Ground state of 6 logarithmic charges on the half-line x > −2 beside 2 fixed charges

6 classical unit charges move on the half-line x > −2, with the pair energy −ln|x − x′|. Each also has the energy U(x) = (1/2)x − 2 ln|x + 2| − 5 ln|x|, from a uniform field, a charge 2 fixed at −2 and a charge 5 fixed at 0. Find the lowest energy E₀, and how many charges lie on each side of 0.

Bounds, including the cost of any other n, are rounded outwards (lower ones down, upper ones up). Gaps come from the printed bounds.

With the order fixed, and the number n of charges left of 0, every term is convex, so the energy lies above its tangent plane and a stationary point is that sector's minimum. Following Stieltjes, let y = Π(x − x_i). The force on x_i from the other mobile charges is y″/(2y′), and must equal U′ = 1/2 − 2/(x + 2) − 5/x. So (x² + 2x)y″ + (−x² + 12x + 20)y′ vanishes at all 6 zeros of y, and is a multiple of y. The leading power fixes the factor as −6x + λ, with λ still free.

Moving −6xy to the left leaves a tridiagonal eigenvalue problem for λ:
1 ↦ 6x
x ↦ 5x² + 12x + 20
x² ↦ 4x³ + 26x² + 44x
x³ ↦ 3x⁴ + 42x³ + 72x²
x⁴ ↦ 2x⁵ + 60x⁴ + 104x³
x⁵ ↦ x⁶ + 80x⁵ + 140x⁴
x⁶ ↦ 102x⁶ + 180x⁵
The leading minors of λ minus this matrix, by the three-term recursion, are
λ
λ² − 12λ − 120
λ³ − 38λ² − 28λ + 3120
λ⁴ − 80λ³ + 1280λ² + 7752λ − 96480
λ⁵ − 140λ⁴ + 5768λ³ − 57192λ² − 552864λ + 4815360
λ⁶ − 220λ⁵ + 16688λ⁴ − 496232λ³ + 3664096λ² + 46873920λ − 358214400
λ⁷ − 322λ⁶ + 38948λ⁵ − 2173208λ⁴ + 53241520λ³ − 316569312λ² − 5039838720λ + 35671104000

The last has 7 real roots. Each gives a y with a different n, as isolating its zeros in interval arithmetic shows, so every sector is covered. Σx and E use the unrounded zeros.
λ | Σx | zeros | n | E, at least
−8.993 | 110.993 | 6.204, 9.958, 14.316, 19.554, 26.079, 34.883 | 0 | −98.150141
6.66 | 95.34 | −1.512, 8.101, 12.681, 18.02, 24.603, 33.448 | 1 | −92.3783
23.75 | 78.25 | −1.665, −1.22, 10.473, 16.1, 22.818, 31.744 | 2 | −81.9969
42.492 | 59.508 | −1.747, −1.421, −0.995, 13.463, 20.551, 29.657 | 3 | −66.9736
63.014 | 38.986 | −1.8, −1.542, −1.212, −0.822, 17.388, 26.974 | 4 | −47.1458
85.395 | 16.605 | −1.836, −1.626, −1.356, −1.039, −0.688, 23.149 | 5 | −22.2661
109.681 | −7.681 | −1.863, −1.687, −1.46, −1.192, −0.896, −0.583 | 6 | 8.0216
Each sector attains its E, so −98.150141 ≤ E₀ ≤ −98.150140, with n = 0. Any other n costs at least 5.7 more. For n = 0, y ≈ x⁶ − 111.0x⁵ + 4849x⁴ − 106300x³ + 1229000x² − 7073000x + 15730000.

Cluster bounds, for comparison. Averaging over all subsets of m charges, E is 30/(m(m − 1)) times the mean energy of a subset in the weaker field tU, with t = (m − 1)/5. The same equation gives a subset's minimum. The last column is the gap per pair, relative to the unit coupling.
m | t | best positions | minimum | factor | lower bound | gap
2 | 1/5 | 8.759, 28.233 | −7.09432 | 15 | −106.415 | 55%
3 | 2/5 | 7.518, 16.792, 31.182 | −20.46629 | 5 | −102.332 | 28%
4 | 3/5 | 6.882, 13.029, 21.197, 32.885 | −40.12187 | 5/2 | −100.305 | 14%
5 | 4/5 | 6.483, 11.123, 16.803, 24.047, 34.036 | −66.02432 | 3/2 | −99.037 | 5.9%